Raising a 2-RDM bound without knowing the answer: the valence electrons of hydrogen selenide with its Se–H3 bond stretched to 3.15 Å

Hydrogen selenide (H₂Se, SMILES [SeH2]), with its Se–H3 bond stretched from 1.44 to 3.15 Å. Bond lengths in Å: Se–H2 1.44. We keep 8 electrons in 6 localized RHF/def2-SVP orbitals, and freeze the other 28. Filled in the mean field: 1 = s(Se), 2 = σ(Se–H2), 3 = σ(Se–H3), 4 = p(Se). Empty: 5 = σ*(Se–H3), 6 = σ*(Se–H2).

H = Σ h_pq E_pq + ½ Σ (pq|rs)(E_pq E_rs − δ_qr E_ps), where E_pq = a_p†a_q + b_p†b_q, and a and b annihilate up and down electrons. Our bounds are for this finite model, defined by these rounded integrals, with h_pq = h_qp, (pq|rs) = (qp|rs) = (rs|pq) and all others zero. Repulsion integrals under 8 were replaced by their mean field. All energies are in millihartree.
h11 = −3201, h22 = −3132, h33 = −2196, h44 = −2769, h55 = −2212, h66 = −2417, h12 = −247, h13 = −54, h15 = −41, h16 = −110, h23 = −13, h26 = −209, h35 = −541, h36 = −15, h56 = −3
(11|11) = 513, (11|22) = 337, (11|33) = 279, (11|44) = 423, (11|55) = 299, (11|66) = 356, (22|22) = 599, (22|33) = 251, (22|44) = 361, (22|55) = 261, (22|66) = 514, (33|33) = 338, (33|44) = 260, (33|55) = 351, (33|66) = 245, (44|44) = 427, (44|55) = 274, (44|66) = 350, (55|55) = 379, (55|66) = 255, (66|66) = 495
(12|12) = 19, (13|13) = 35, (14|14) = 85, (15|15) = 45, (16|16) = 46, (23|23) = 10, (24|24) = 24, (25|25) = 11, (26|26) = 125, (34|34) = 11, (35|35) = 161, (36|36) = 8, (45|45) = 13, (46|46) = 19, (56|56) = 10
(11|16) = −29, (11|26) = 75, (11|35) = 124, (22|12) = 36, (22|16) = 69, (22|26) = −65, (22|35) = 96, (22|36) = 8, (33|12) = 9, (33|13) = 18, (33|15) = 21, (33|26) = 28, (33|35) = −46, (44|12) = 20, (44|16) = 15, (44|26) = 55, (44|35) = 104, (55|12) = 10, (55|13) = 11, (55|15) = 14, (55|26) = 33, (55|35) = −55, (66|12) = 15, (66|16) = 43, (66|26) = −70, (66|35) = 92
(12|16) = 26, (12|26) = 13, (12|35) = 8, (13|15) = 39, (13|23) = 9, (13|25) = 9, (14|24) = 21, (14|46) = 17, (15|23) = 10, (15|25) = 10, (15|56) = 8, (16|26) = −16, (23|25) = 11, (23|56) = 8, (24|46) = 18, (25|36) = 8, (25|56) = 9, (26|35) = 23, (34|45) = 12, (36|56) = 9

We want a good lower bound on the energy E of the lowest singlet, and will compare with a trial state only at the end. The variational 2-RDM (two-electron reduced density matrix) lower bound, or bootstrap, is a semidefinite program. Its unknowns are the one- and two-body moments (expectation values), and it minimizes ⟨H⟩ under conditions that the true state meets. The moments that it finds, the minimizer, need not be those of any state. They can be taken real, and averaged over spin rotations and the changes of orbitals' signs that leave H unchanged. We start with the sum rules ⟨N⟩ = 8, ⟨E_pq N⟩ = 8⟨E_pq⟩ and ⟨S²⟩ = 0, and with ⟨O†O⟩ ≥ 0 for every O that removes two electrons (the P condition), adds two (Q) or moves one (G). At each step we try further conditions, going on to larger ones, up to a limit, if none gains much. We shortlist them by their results, and from that list keep the cheapest that gains at least half as much as the best.

For orbital 1, say, α1 = a1†a1, β1 = b1†b1, α1′ = 1 − α1, n1 = E11, m1 = 2 − n1, S1 is its spin, and z1 and d1 project on zero and double occupation. Numbers are computed in floating point unless they are called proved. Proved bounds are rounded outwards. Unproved energies and gains can be off by 1 in their last digit, as we round them so that they add up. Working uses the printed numbers, an expectation value given without working uses the unrounded moments, and a 0 may be a small number rounded.

Step 1. P, Q and G give −13562.979. We show a few of the moments, rounded, in units of 10⁻⁴.
moment | meaning | minimizer
n5 | electrons in σ*(Se–H3) | 5654
m3 | holes in σ(Se–H3) | 5547
n6 | electrons in σ*(Se–H2) | 305
m3n5 | holes in σ(Se–H3) times electrons in σ*(Se–H3) | 11088
m2n6 | holes in σ(Se–H2) times electrons in σ*(Se–H2) | 525
n5n6 | electrons in σ*(Se–H3) times electrons in σ*(Se–H2) | 319
S4·S5 | spin correlation of p(Se) and σ*(Se–H3) | −24
S1·S2 | spin correlation of s(Se) and σ(Se–H2) | −15
S3·S4 | spin correlation of σ(Se–H3) and p(Se) | −14
E53² | a pair from σ(Se–H3) to σ*(Se–H3) | −8856
E62² | a pair from σ(Se–H2) to σ*(Se–H2) | −2081
E32E65 | electrons from σ(Se–H2) to σ(Se–H3) and from σ*(Se–H3) to σ*(Se–H2) | −865

Erdahl's T1 condition is ⟨O†O + OO†⟩ ≥ 0 for any sum O of products of three annihilators. The three-body terms cancel. T2 is like T1, but for products of a creator followed by two annihilators. The negative eigenvalues of the whole T1 matrix, over spin orbitals, add up to −338 in those units, with most weight on products of the orbitals 236 (23%), 256 (18%), 356 (9%) and 235 (7%). Those of T2 add up to −2454, led by 6†36 (7%), 6†56 (7%), 6†26 (6%) and 3†35 (5%).

To find the numbered tests, we scan thousands of simple inequalities at the minimizer, and pick a few that it breaks, favouring short ones with a large estimated gain.

(1) This tests the amplitude for moving two electrons from σ(Se–H2) and σ*(Se–H3) to σ(Se–H3) and σ*(Se–H2) with the T2 operators u = b6†a2a6 and v = b5†a3a6, writing (u,v) for ⟨u†v + vu†⟩.
(u,u) = ⟨α2α6β6′ + α2′α6′β6⟩ = ⟨α6 − α2′α6 + α2′β6 − α6β6⟩ = 153 − 130 + 132 − 149 = 6
(v,v) = ⟨α3β5′α6 + α3′β5α6′⟩ = ⟨α6 + α3′β5 − α3′α6 − β5α6⟩ = 153 + 2771 − 60 − 83 = 2781
(u,v) = ⟨−a3†b6†b5a2⟩ = 227
For O = 13u − v, (O,O) = 169(6) + 2781 − 26(227) = −2107, which is impossible.

(2) X = α4′ + β5 − β3′ − β4′ takes integer values, so X(X − 1) ≥ 0.
⟨½X(X − 1)⟩ = ⟨β3′ + β4′ − β3′α4′ + β3′β4′ − β3′β5 − α4′β4′ + α4′β5 − β4′β5⟩ = 2774 + 30 − 10 + 1 − 2773 − 13 + 14 − 30 = −7, which is impossible.

T2′ extends T2 by letting each of its two squares add its own single annihilators, on any of the same orbitals, to O. Braces limit O to some orbitals. Three sets in braces give the orbitals for each of O's three factors. Doublet or quartet limits O to that spin. We can ask that a few orbitals have a positive reduced density matrix, with only the electron numbers and spins that the other orbitals can complete. Its higher moments are new unknowns, shared with any other condition on those orbitals.
A condition's cost is its number of Lagrange multipliers: one for an equation or inequality, and r(r + 1)/2 for each spin block with r rows, which makes 2034 for P, Q and G. Its least eigenvalue is that of its matrix at the current minimizer, in the moments' units, with a row for each distinct product of operators. Its gain is the rise in the bound when we add it and solve again. A density matrix has a row for each allowed state. Higher moments are chosen to make the least eigenvalue as large as possible, even where kept conditions share them.
To search for good orbitals for a type of condition, we estimate the gains of many choices, solve with up to three of the most promising, and list the best. Other candidates may just take the orbitals of a numbered test. In all we solve with 13 conditions, and list 8.
condition | cost | least eigenvalue | gain
(1) alone | 1 | – | 0.390
T1 on {1,2,6} | 37 | −6.2 | 0.098
quartet T2 on {3,4,5} | 45 | −8.3 | 0.099
T2 on {5,6}†{6}{2,3} | 46 | −14 | 0.405
(2) for every choice of orbitals | 60 | – | 0.101
density matrix of {1,2,6} | 91 | −0.79 | 0.180
density matrix of {3,4,5} | 91 | −0.95 | 0.110
T2′ on {6}†{2,6}{3,5} | 146 | −29 | 0.415
We keep (1) alone, and the bound rises to −13562.589.

Step 2. The unit is now 10⁻⁵. From here on we mostly pick moments that have changed a lot, or that a test below depends on.
moment | meaning | last minimizer | minimizer
m4 | holes in p(Se) | 608 | 322
m2n5 | holes in σ(Se–H2) times electrons in σ*(Se–H3) | 2659 | 2417
m3n5 | holes in σ(Se–H3) times electrons in σ*(Se–H3) | 110884 | 111331
S4·S5 | spin correlation of p(Se) and σ*(Se–H3) | −240 | −67
E53² | a pair from σ(Se–H3) to σ*(Se–H3) | −88558 | −88956

The negative eigenvalues of T1 add up to −3010, led by 236 (29%), 235 (11%), 256 (10%) and 355 (8%). Those of T2 add up to −22148, led by 3†35 (6%), 5†26 (5%), 6†56 (5%) and 6†36 (5%).

(3) This tests the amplitude for moving an electron from s(Se) to σ(Se–H2) with the T2 operators u = b5†a2a6 and v = b5†a1a6.
(u,u) = ⟨α2β5′α6 + α2′β5α6′⟩ = ⟨α6 + α2′β5 − α2′α6 − β5α6⟩ = 1542 + 574 − 1245 − 887 = −16, which is already impossible
(v,v) = ⟨α1β5′α6 + α1′β5α6′⟩ = ⟨α6 + α1′β5 − α1′α6 − β5α6⟩ = 1542 + 293 − 280 − 887 = 668
(u,v) = ⟨−a2†a1β5 + a2†a1α6⟩ = −195 + 417 = 222
For O = 3u − v, (O,O) = 9(−16) + 668 − 6(222) = −808, which is impossible.

(4) X = n5 − m3, the electrons in σ(Se–H3) and σ*(Se–H3) less 2, takes integer values, so X² ≥ X.
⟨X⟩ = ⟨n5 − m3⟩ = 56414 − 55732 = 682
⟨X²⟩ = ⟨m3 + n5 + 2 z3 + 2 d5 − 2 m3n5⟩ = 55732 + 56414 + 2(27677) + 2(27902) − 2(111331) = 642
⟨½X(X − 1)⟩ = ½(642) − ½(682) = −20, which is impossible.

We solve with 12 conditions, and list 8.
condition | cost | least eigenvalue | gain
(3) alone | 1 | – | 0.016
(4) alone | 1 | – | 0.002
T2 on {5}†{6}{1,2} | 13 | −81 | 0.016
(4) for every choice of orbitals | 15 | – | 0.002
T2′ on {6}†{2,6}{3,5} | 146 | −135 | 0.025
T1 on {1,2,4,6} | 220 | −97 | 0.379
T1 on {3,5}{3,5,6}{1,2,3,5} | 281 | −228 | 0.153
quartet T2 on {2,3,5,6} | 300 | −370 | 0.559
The last addition has cut the gain of T2′ on {6}†{2,6}{3,5} from 0.415 to 0.025. We keep T1 on {1,2,4,6}, and the bound rises to −13562.210.

Step 3. The unit is now 10⁻⁴.
moment | meaning | last minimizer | minimizer
n6 | electrons in σ*(Se–H2) | 308 | 297
n5n6 | electrons in σ*(Se–H3) times electrons in σ*(Se–H2) | 324 | 283
S5·S6 | spin correlation of σ*(Se–H3) and σ*(Se–H2) | −23 | −14
E53² | a pair from σ(Se–H3) to σ*(Se–H3) | −8896 | −8908
E32E65 | electrons from σ(Se–H2) to σ(Se–H3) and from σ*(Se–H3) to σ*(Se–H2) | −829 | −704

The negative eigenvalues of T1 add up to −260, led by 236 (26%), 256 (15%), 356 (11%) and 355 (8%). Those of T2 add up to −1770, led by 6†56 (7%), 6†36 (6%), 3†35 (6%) and 5†26 (5%).

(5) This tests the amplitude for moving two electrons from σ(Se–H2) and σ(Se–H3) to σ*(Se–H3) and σ*(Se–H2) with the T2 operators u = b6†b3a6, v = b5†b3a5, w = a2†a5a6 and x = b6†b2a5.
(u,u) = ⟨β3α6β6′ + β3′α6′β6⟩ = ⟨α6 − β3′α6 + β3′β6 − α6β6⟩ = 12
(v,v) = ⟨β3α5β5′ + β3′α5′β5⟩ = ⟨α5 − β3′α5 + β3′β5 − α5β5⟩ = 25
(w,w) = ⟨α2′α5α6 + α2α5′α6′⟩ = ⟨1 − α2′ − α5 − α6 + α2′α5 + α2′α6 + α5α6⟩ = 7141
(x,x) = ⟨β2α5β6′ + β2′α5′β6⟩ = ⟨α5 − β2′α5 + β2′β6 − α5β6⟩ = 2820
(u,v) = ⟨−a5†b6†b5a6⟩ = −9
(u,w) = ⟨a5†b6†b3a2⟩ = −282
(u,x) = ⟨a6†b3†b2a5⟩ = −193
(v,w) = ⟨−a6†b5†b3a2⟩ = 233
(v,x) = ⟨−b3†b6†b5b2⟩ = 159
(w,x) = ⟨−a6†b6†b2a2⟩ = 1012
For O = 20u − 5v + w + x, (O,O) = 400(12) + 25(25) + 7141 + 2820 − 200(−9) + 40(−282) + 40(−193) − 10(233) − 10(159) + 2(1012) = −3710, which is impossible.

We solve with 11 conditions, and list 7.
condition | cost | least eigenvalue | gain
(5) alone | 1 | – | 0.110
(5) with any coefficients | 10 | −10 | 0.161
density matrix of {1,3,5} | 91 | −0.55 | 0.079
T2′ on {6}†{2,6}{3,5} | 146 | −27 | 0.054
density matrices of {1,3,5}, {3,4,5} and {3,5,6} | 273 | −2.1 | 0.126
quartet T2 on {2,3,5,6} | 300 | −39 | 0.410
T1 on {3,5}{1,2,3,6}{1,2,5,6} | 573 | −39 | 0.351
The last addition has raised the gain of T2′ on {6}†{2,6}{3,5} from 0.025 to 0.054. We keep quartet T2 on {2,3,5,6}, and the bound rises to −13561.800.

Step 4. The unit is now 10⁻⁵.
moment | meaning | last minimizer | minimizer
m2m3 | holes in σ(Se–H2) times holes in σ(Se–H3) | 1906 | 894
m3n6 | holes in σ(Se–H3) times electrons in σ*(Se–H2) | 2440 | 1354
S4·S5 | spin correlation of p(Se) and σ*(Se–H3) | −9 | −146
E32E65 | electrons from σ(Se–H2) to σ(Se–H3) and from σ*(Se–H3) to σ*(Se–H2) | −7043 | −5890
E54E43 | electrons from p(Se) to σ*(Se–H3) and from σ(Se–H3) to p(Se) | 38 | −125

The negative eigenvalues of T1 add up to −743, led by 355 (17%), 236 (15%), 166 (9%) and 466 (6%). Those of T2 add up to −8354, led by 6†56 (5%), 6†36 (5%), 2†16 (4%) and 5†26 (4%).

(6) This tests the amplitude for moving an electron from σ(Se–H3) to σ*(Se–H3) with the T2 operators u = b4†a4a5 and v = b4†a3a4.
(u,u) = ⟨α4β4′α5 + α4′β4α5′⟩ = ⟨α4′ − α4′β4′ − α4′α5 + β4′α5⟩ = 189 − 88 − 185 + 87 = 3
(v,v) = ⟨α3α4β4′ + α3′α4′β4⟩ = ⟨β4′ + α3′α4′ − α3′β4′ − α4′β4′⟩ = 189 + 25 − 77 − 88 = 49
(u,v) = ⟨a5†a3α4′ − a5†a3β4′⟩ = 5 − 73 = −68
For O = 3u + 2v, (O,O) = 9(3) + 4(49) + 12(−68) = −593, which is impossible.

We solve with 21 conditions, and list 11.
condition | cost | least eigenvalue | gain
(6) with any coefficients | 3 | −45 | 0.030
T2′ on {1,3,6}†{5}{1,6} | 231 | −32 | 0.047
density matrices of {1,3,5}, {1,5,6} and {3,4,5} | 273 | −5.6 | 0.186
quartet T2 on {1,2,5,6} | 300 | −64 | 0.137
T2 on {3,4,5} | 423 | −45 | 0.057
T1 on {3,5}{1,2,3,6}{1,2,5,6} | 573 | −91 | 0.104
T2 on {2,6}†{1,2,6}{3,5,6} | 731 | −80 | 0.152
T1 on {1,2,5}{1,3,5,6}{2,3,5,6} | 796 | −82 | 0.114
T1 on {1,2,3,5,6} | 875 | −96 | 0.132
quartet T2 on {1,2,3,5,6} | 1275 | −139 | 0.590
T2 on {1,2,6}†{1,2,6}{3,5,6} | 1626 | −147 | 0.291
We keep quartet T2 on {1,2,3,5,6}, and the bound rises to −13561.210.

Step 5. The unit is now 10⁻⁴.
moment | meaning | last minimizer | minimizer
m4 | holes in p(Se) | 38 | 19
n5n6 | electrons in σ*(Se–H3) times electrons in σ*(Se–H2) | 188 | 147
S4·S5 | spin correlation of p(Se) and σ*(Se–H3) | −15 | −5
E31² | a pair from s(Se) to σ(Se–H3) | 250 | 185
E53² | a pair from σ(Se–H3) to σ*(Se–H3) | −8894 | −8924

The negative eigenvalues of T1 add up to −12, led by 355 (34%), 335 (22%), 266 (15%) and 356 (13%). Those of T2 add up to −89, led by 3†35 (7%), 5†35 (7%), 6†26 (5%) and 6†36 (4%).

We solve with 12 conditions, and list 8.
condition | cost | least eigenvalue | gain
density matrix of {1,3,5,6} | 507 | −0.17 | 0.071
T1 on {1,2,3,5,6} | 875 | −2.4 | 0.007
quartet T2 on {1,2,3,4,5} | 1275 | 0 | 0.000
all of T1 | 2695 | −3.4 | 0.037
quartet T2 | 4095 | −0.70 | 0.004
T2 on {1,2,4,5,6}†{1,3,5}{1,3,4,5,6} | 6600 | −2.8 | 0.034
T2 on {1,2,3,4,5}†{1,3,4,5}{1,2,3,4,5} | 8535 | −3.1 | 0.041
T2′ on {1,2,3,5,6} | 10455 | −7.0 | 0.124
We keep the density matrix of {1,3,5,6}, and the bound rises to −13561.139.

We stop here, as the conditions' gains have become small next to their total so far.

How much is still missing? The bound has risen by 1.840, while the sum of T2's negative eigenvalues, in units of 10⁻⁴, has gone from −2454 to −43. But that sum can't see what T2 itself misses, so a small one doesn't mean a small gap. To know, we need an upper bound.
A configuration lists the number of electrons in each orbital. The upper bound comes from a trial state, here the lowest singlet eigenvector, at −13561.048. Its main configurations, with their weights rounded down, are 222200 70.6%, 220220 27.5%, 202202 0.74%, 200222 0.29%, 121220 0.18%, 211211 0.17%. So the gap was 1.931 and is now 0.091, with 95% of it closed.

These five additions cost 2303. Leaving out each addition in turn would lose 0.000, 0.127, 0.000, 0.340 and 0.071. So quartet T2 on {2,3,5,6}, for one, could now be dropped. For comparison, P, Q and G would leave 0.639 with all of T1 at a cost of 2695, or 0.004 with all of T2′ at a cost of 30201.

For the conditions that we kept, the Lagrange multipliers write H as a constant plus terms with nonnegative expectation values (a sum-of-squares certificate, too long to print). Rounding them and the trial state, checking in exact arithmetic and rounding the result outwards proves −13561.140 ≤ E ≤ −13561.047.
Evaluating the certificate in the trial state shows where the remaining gap is, rounded so as to add up: 0.003 in P, 0.010 in Q, 0.019 in G, 0.022 in T1 on {1,2,4,6}, 0.026 in quartet T2 on {1,2,3,5,6} and 0.011 in the density matrix of {1,3,5,6}. The other conditions have under 0.001 each.